Tangent bounds for a 3D quantum dot with 11 spin-polarized electrons at coupling 1

In the 3D continuum and in oscillator units, 11 spin-polarized electrons have H = Σ (pᵢ² + rᵢ²)/2 + Σ 1/rᵢⱼ, with 55 pairs. Bound the lowest energy E.

Final and intermediate bounds are rounded outwards (lower ones down, upper ones up), with their coefficients rounded in the safe direction. Gaps come from the printed bounds.

1. No repulsion. The shells hold 1, 3, 6, 1, with 18 quanta in all, so E ≥ 18 + 33/2 = 34.5.

2. One tangent. 1/r is convex in r², so 1/r ≥ 3/(2d) − r²/(2d³) for any d > 0, which leaves a solvable oscillator. The sum of rᵢⱼ² is the particle number times the sum of squared distances from the centre of mass, so only the relative modes soften, to a frequency Ω. Here Ω² = 1 − 11/d³ and the constant is 82.5/d. Filling shells, the relative modes give at least 33Ω. At and near the optimized d:
d = 2.7: Ω = √(1 − 11/2.7³) ≥ 0.6641 and E ≥ 3/2 + 33·0.6641 + 82.5/2.7 ≥ 53.97
d = 3: Ω = √(1 − 11/3³) ≥ 0.7698 and E ≥ 3/2 + 33·0.7698 + 82.5/3 ≥ 54.40
d = 3.7: Ω = √(1 − 11/3.7³) ≥ 0.8847 and E ≥ 3/2 + 33·0.8847 + 82.5/3.7 ≥ 52.99

3. Onsager's smearing. Smear each electron over a ball of radius 0.45R, which can only lower the repulsion, and add an opposite ball of charge 11 and radius R at their centre of mass. The field's energy is positive, a ball's own is 0.6Q²/radius, and the big one's potential at a distance s is at least 11(3R² − s²)/(2R³). So Σ 1/rᵢⱼ ≥ C/R − Σ rᵢⱼ²/(2R³), with C = 1.5·11² − 0.3·11²·0.45² − 0.6·11² − 0.6·11/0.45 ≥ 86.88, where step 2 had 82.5.
R = 2.9: Ω = √(1 − 11/2.9³) ≥ 0.7409 and E ≥ 3/2 + 33·0.7409 + 86.88/2.9 ≥ 55.90

4. A determinant. Fill the unit oscillator's orbitals, labelled by Cartesian quanta: (0,0,0) (1,0,0) (0,1,0) (0,0,1) (2,0,0) (1,1,0) (1,0,1) (0,2,0) (0,1,1) (0,0,2) (1,1,1) for all spins parallel. The pair distribution follows from the form factors ⟨a|e^(ik·r)|b⟩, quoted without e^(−x/2), where x = k²/2. Each mode contributes the Laguerre polynomial Lₙ(y) on the diagonal, and the squared modulus (m!/n!)y^(n−m)[Lₘ^(n−m)(y)]² between m < n quanta, with y half the square of that component of k.
Averaged over directions, the square of the diagonal form factors' sum is 121 − 132x + 51.4x² − 904x³/105 + 257x⁴/420 − 17x⁵/1155 + x⁶/5005.
Exchange removes the sum of all squared moduli, 11 + 5.2x² − 29x³/35 + 31x⁴/140 + x⁵/231 + x⁶/5005.
Halving the rest, Σ⟨e^(ik·rᵢⱼ)⟩ = (55 − 66x + 23.1x² − 817x³/210 + 41x⁴/210 − x⁵/105)e^(−x). By Fourier transformation, xʲe^(−x) adds to ⟨rˢ⟩ the Gaussian's value times (−s/2)(1 − s/2)…(j − 1 − s/2).
In Σ⟨1/rᵢⱼ⟩ the powers of x count as 1, 1/2, 3/4, 15/8, … times √(2/π), which gives (55 − 33 + 17.325 − 817/112 + 41/32 − 9/32)·√(2/π) ≤ 26.355.
No particle can lose a quantum, so the centre of mass is in its ground state, and the relative motion has the oscillator energy 18 + 15 = 33, half of it kinetic.

5. The upper bound. Stretching only the relative coordinates by t gives ⟨H⟩ ≤ 3/2 + 33/(2t²) + 33t²/2 + 26.355/t. At t = 1.18, E ≤ 58.66.

Result: 55.90 ≤ E ≤ 58.66. Relative to the trial energy's rise above step 1, 24.16, the gaps are 17.6% (one tangent) and 11.4% (Onsager). The trial state's pairs have an rms distance of 1.18·√(11·33/55) ≈ 3.03 and a mean 1/r of 0.406, where step 2's tangent at d = 3 credits them with 0.330.

The smearing and the same determinant at other couplings, with gaps relative to the upper bound's rise above 69/2:
Coupling 0.2: 39.048 ≤ 3/2 + 33·√(1 − 2.2/2.6³) + 17.376/2.6 ≤ E ≤ 3/2 + (33/2)(1.04² + 1/1.04²) + 5.271/1.04 ≤ 39.670, a gap of 12.0%
Coupling 0.6: 47.720 ≤ 3/2 + 33·√(1 − 6.6/2.75³) + 52.128/2.75 ≤ E ≤ 3/2 + (33/2)(1.11² + 1/1.11²) + 15.813/1.11 ≤ 49.468, a gap of 11.7%
Coupling 1.5: 65.580 ≤ 3/2 + 33·√(1 − 16.5/3.1³) + 130.32/3.1 ≤ E ≤ 3/2 + (33/2)(1.26² + 1/1.26²) + 39.5325/1.26 ≤ 69.464, a gap of 11.1%
Coupling 2.5: 83.46 ≤ 3/2 + 33·√(1 − 27.5/3.4³) + 217.2/3.4 ≤ E ≤ 3/2 + (33/2)(1.4² + 1/1.4²) + 65.8875/1.4 ≤ 89.33, a gap of 10.7%
Coupling 5: 122.47 ≤ 3/2 + 33·√(1 − 55/4³) + 434.4/4 ≤ E ≤ 3/2 + (33/2)(1.66² + 1/1.66²) + 131.775/1.66 ≤ 132.34, a gap of 10.1%